Delsarte–Yudin bounds for 9 pure states on ℂP⁴ with the Riesz repulsion 1/r^(3/2)

N = 9 pure states of a system with 5 levels act as classical particles. Unit vectors x and y have the distance r = √(1 − |⟨x,y⟩|²). The energy E sums 1/r^(3/2) over all 36 pairs, and E₀ is its minimum.

Bounds are rounded outwards (lower ones down, upper ones up). Gaps come from the printed bounds.

With t = |⟨x,y⟩|², a pair has f(t) = 1/(1 − t)^(3/4). The zonal polynomials of ℂP⁴ are P₁ = (5t − 1)/4, P₂ = (21t² − 12t + 1)/10, P₃ = (84t³ − 84t² + 21t − 1)/20, P₄ = (330t⁴ − 480t³ + 216t² − 32t + 1)/35, … By the addition theorem, each structure factor S_k = 1 + (2/9) Σ_pairs P_k(t) is a sum of squares. For h = Σ c_k P_k,
E = 40.5 c₀ − 4.5 h(1) + Σ_pairs (f − h) + 4.5 Σ_(k≥1) c_k S_k,
so E₀ ≥ 40.5 c₀ − 4.5 h(1) if h ≤ f and c₁, c₂, … ≥ 0.

Where should h touch f? The uniform moments are ⟨t^j⟩ = 1/5, 1/15, … If S₁ to S_m vanished, a particle's 8 partners would have Σ t^j = 9⟨t^j⟩ − 1 = 4/5, −2/5, … up to j = m. Rule m, the Gauss or Radau quadrature for these sums, puts w partners at each root t of a polynomial. As f's derivatives are nonnegative, its Hermite interpolant there is an h ≤ f. Each has c_k ≥ 0, and proves E₀ ≥ 4.5 Σ w f. The last column is the rule's own 1 + Σ w P_(m+1)(t), which no real configuration can make negative. All entries are calculated from the unrounded t and w.
m | polynomial | t (w) | f(t) | lower bound | S_(m+1)
1 | 10t − 1 | 1/10 (8) | 1.082 | 38.9601 | 1.0
At m = 2, the rule has a root outside (0, 1). Rule 1 has S₃ = 1.1, S₄ = 0.89, S₅ = 1.1, S₆ = 0.98, S₇ = 0.99, and nothing negative up to k = 12, so by duality those degrees add nothing.

The tangent at t = 0.1 is, to 5 decimals,
h = 1.08223 + 0.90186(t − 0.1)
= 0.99204 + 0.90186t
= 1.17241 + 0.72148 P₁.
Here f − h = (t − 0.1)² f⁽²⁾(ξ)/2 ≥ 0, h(1) = 1.8939 and E₀ ≥ 38.960.

The best of 1000 numerical descents has, numerically, 2 kinds of site (6 + 3). Its pairs lie at t = 0.045 (×3), 0.090 (×3), 0.102 (×18), 0.113 (×12), where f = 1.035, 1.074, 1.084, 1.094 (at the unrounded t). Its verified energy gives 38.9601 ≤ E₀ ≤ 38.9706. Random positions average 44.308, so the correlation energy (the amount that the upper bound saves) is 5.337. Relative to the correlation energy, the gap is 0.20% at degree 1.

Of the remaining gap of 0.0105, Σ (f − h) supplies 94.3% (all shares are uncertified, and from unrounded values). Here the trial's pairs are assigned to the relaxed optimum's nearest shell in t:
r | partners, relaxed | partners, trial | share of gap
0.949 | 8.00 | 8 | 94.3%
The S_k supply 5.7%. Forbidding P_k at degree 1 adds the last column to the relative gap. A 0 means zero within the solvers' tolerance.
k | c_k | relaxed S_k | trial S_k | share of gap | loss
1 | 0.721 | 0 | 0.00018 | 5.7% | 55%

No slack term can exceed the gap, so a ground state has every r ≥ 0.89 (by interval bounds on the last f − h; the trial's least is 0.942) and S₁ ≤ 0.0105/(4.5c₁) ≤ 0.0033.